Moment hierarchy for the transverse-field Ising ferromagnet on the square-hexagon-dodecagon lattice, J = (−1, −1, −1), h = 2

Spins 1/2 with Pauli matrices X, Y, Z sit on the infinite square-hexagon-dodecagon lattice (4.6.12). Its 2D cell has twelve sites (A1 to A12), and A10(−1,1) is A10 shifted by (−1,1) cells. Each cell's 18 bonds form three symmetry classes:
class 1, J₁ = −1: A1–A4, A2–A3, A5–A6, A7–A9, A8–A11, A10–A12 (making dimers)
class 2, J₂ = −1: A1–A2, A3–A4, A5–A11, A6–A8, A7–A10, A9–A12 (making dimers)
class 3, J₃ = −1: A1–A5, A2–A10(−1,1), A3–A8(0,1), A4–A9, A6–A7, A11–A12(−1,0) (making dimers)
H = Σ J ZᵢZⱼ − h Σ Xᵢ counts each bond once, with h = 2. Bound the ground-state energy per site, e.

Bounds and proved ranges are rounded outwards (lower ends down, upper ends up). Gaps and percentages come from the printed numbers.

Let z₁, z₂, z₃ be the means of ⟨ZZ⟩ over each class and x that of ⟨X⟩ over the sites. Then e = −0.5 z₁ − 0.5 z₂ − 0.5 z₃ − 2x. Squares give a first bound. Products are symmetrized, so that anticommuting strings cancel, and a string outside H is bounded by ±1.
Call A1 site 0 and A4, A2, A5 sites 1 to 3, with T₁ = Z₀Z₁, T₂ = Z₀Z₂, T₃ = Z₀Z₃ and T₄ = X₀. For V = −1.25 + 0.25 T₁ + 0.25 T₂ + 0.25 T₃ + T₄,
  0 ≤ V² = 1.5625 − 0.625 T₁ − 0.625 T₂ − 0.625 T₃ − 2.5 T₄ + 0.0625 T₁² + 0.125 T₁T₂ + 0.125 T₁T₃ + 0.5 T₁T₄ + 0.0625 T₂² + 0.125 T₂T₃ + 0.5 T₂T₄ + 0.0625 T₃² + 0.5 T₃T₄ + T₄².
On average T₁ = z₁, T₂ = z₂, T₃ = z₃, T₄ = x, T₁² = 1, T₁T₂ ≤ 1, T₁T₃ ≤ 1, T₁T₄ = 0, T₂² = 1, T₂T₃ ≤ 1, T₂T₄ = 0, T₃² = 1, T₃T₄ = 0 and T₄² = 1, so −0.625 z₁ − 0.625 z₂ − 0.625 z₃ − 2.5 x ≥ −3.125.
Multiplying by 0.8 gives e ≥ −2.5000.

Any state bounds e from above. These repeat a unit along the given cell vectors, perhaps with commuting or disjoint gates on top, so that interval arithmetic can evaluate them on the infinite lattice.
optimized unit | repeated by | e ≤
twelve unentangled spins | (1,0) (0,1) | −2.1666
twelve spins with 18 commuting gates exp(−iθSᶻSᶻ), one a bond, in local axes | (1,0) (0,1) | −2.2052
one 12-site cluster | (1,0) (0,1) | −2.2028
one 12-site cluster joined by two 4-site gates | (1,0) (0,1) | −2.2144

The matrix ⟨P†Q⟩ over any list of operators is positive semidefinite in every state. A ground state averaged over symmetries keeps its energy, so entries can be equated under translations and 12 point operations, and many vanish or coincide by spin symmetries and time reversal. Optimizing over the remaining entries, or moments, is a semidefinite program, whose dual certificate is verified in interval arithmetic. The list is centred on A1, with 1 included, and reach is the sum of an operator's sites' distances from the centre, in bonds. For example, with A1, A4, A2, A5 as sites 0 to 3, the matrix's real part includes
P \ Q | Z₀ | Z₁ | Z₂ | Z₃ | iY₀
Z₀ | 1 | z₁ | z₂ | z₃ | x
Z₁ | z₁ | 1 | ⟨Z₁Z₂⟩ | ⟨Z₁Z₃⟩ | 0
Z₂ | z₂ | ⟨Z₁Z₂⟩ | 1 | ⟨Z₂Z₃⟩ | 0
Z₃ | z₃ | ⟨Z₁Z₃⟩ | ⟨Z₂Z₃⟩ | 1 | 0
iY₀ | x | 0 | 0 | 0 | 1

rung | operators added (how many) | moments | e ≥ | relative gap to −2.2144 | uncertified z₁, z₂, z₃, x | seconds
1 | X, Y, Z to reach 1 (12); H's own bond strings to reach 1 (3) | 25 | −2.3325 | 5.3% | 0.53, 0.53, 0.53, 0.77 | <0.1
2 | X, Y, Z to reach 3 (48); H's own bond strings to reach 3 (9) | 159 | −2.2614 | 2.1% | 0.51, 0.50, 0.50, 0.75 | <0.1
3 | other Pauli strings on bonds to reach 1 (24) | 324 | −2.2420 | 1.2% | 0.47, 0.47, 0.46, 0.77 | <0.1
4 | products of spins two steps apart to reach 2 (72) | 830 | −2.2362 | 0.98% | 0.45, 0.45, 0.44, 0.78 | 0.5
5 | three-spin products to reach 2 (81) | 1259 | −2.2344 | 0.90% | 0.45, 0.44, 0.43, 0.79 | 1
6 | X, Y, Z to reach 5 (111); H's own bond strings to reach 5 (18); other Pauli strings on bonds to reach 3 (72); three-spin products to reach 4 (270) | 6529 | −2.2252 | 0.49% | 0.44, 0.43, 0.42, 0.79 | 56
Three-spin products live on connected triples.

Starting from rung 5's −2.2344, each group of operators is either dropped or extended by one shell, and the extensions' gains were used to choose rung 6:
operators | e ≥ if dropped | next reach (how many) | moments | e ≥ if extended
X, Y, Z | −2.2446 | 4 (75) | 2196 | −2.2301
H's own bond strings | −2.2346 | 5 (18) | 1606 | −2.2344
other Pauli strings on bonds | −2.2352 | 3 (72) | 1854 | −2.2327
products of spins two steps apart | −2.2366 | not run | – | –
three-spin products | −2.2362 | 3 (243) | 2754 | −2.2317
Dropping X, Y, Z costs most, 0.0102 or 51% of that rung's gap. Of the extensions that were run, that of X, Y, Z gains most, 0.0043 or 22% of that rung's gap. Adding other Pauli strings on bonds gained 0.0194 at first, but only 0.0008 of that is lost by dropping them now.

Rung 6 raises the −2.5000 worked out above to −2.2252, with a separate certificate that isn't printed. So −2.2252 ≤ e ≤ −2.2144, which is 0.0478 to 0.0586 below the unentangled state's −2.1666. Quantum Monte Carlo on 768 sites at temperature 1/10 gives an uncertified −2.2171 ± 0.0005. Minimizing and maximizing a mean under rung 5 and e ≤ −2.2144 bounds it too.
symmetry-averaged mean | rung 6, uncertified | best trial state | proved range
z₁ | 0.435 | 0.445 | 0.252 to 0.617
z₂ | 0.433 | 0.443 | 0.250 to 0.617
z₃ | 0.422 | 0.429 | not run
x | 0.790 | 0.778 | 0.654 to 0.901
ZZ on A1–A3 (2 steps) | 0.365 | not run | 0.153 to 0.583
ZZ on A1–A6 (2 steps) | 0.332 | not run | 0.111 to 0.568
ZZ on A1–A7 (3 steps) | 0.312 | not run | 0.052 to 0.571
ZZ on A1–A8 (3 steps) | 0.308 | not run | not run
ZZ on A1–A10 (4 steps) | 0.293 | not run | not run

At other values of h, rung 5 and a state with commuting gates, its repeating unit and angles chosen afresh for each row, give these bounds, beside the rung's uncertified means:
h | e ≥ | e ≤ | relative gap | z₁ | z₂ | z₃ | x | ZZ on A1–A3
0.5 | −1.5419 | −1.5417 | 0.013% | 0.97 | 0.97 | 0.97 | 0.17 | 0.97
1 | −1.6709 | −1.6689 | 0.12% | 0.88 | 0.88 | 0.88 | 0.35 | 0.88
1.5 | −1.8971 | −1.8868 | 0.55% | 0.71 | 0.71 | 0.70 | 0.56 | 0.68
2.5 | −2.6652 | −2.6407 | 0.93% | 0.26 | 0.26 | 0.25 | 0.91 | 0.17
3 | −3.1322 | −3.1194 | 0.41% | 0.19 | 0.19 | 0.18 | 0.95 | 0.10
4 | −4.0964 | −4.0913 | 0.12% | 0.13 | 0.13 | 0.13 | 0.97 | 0.05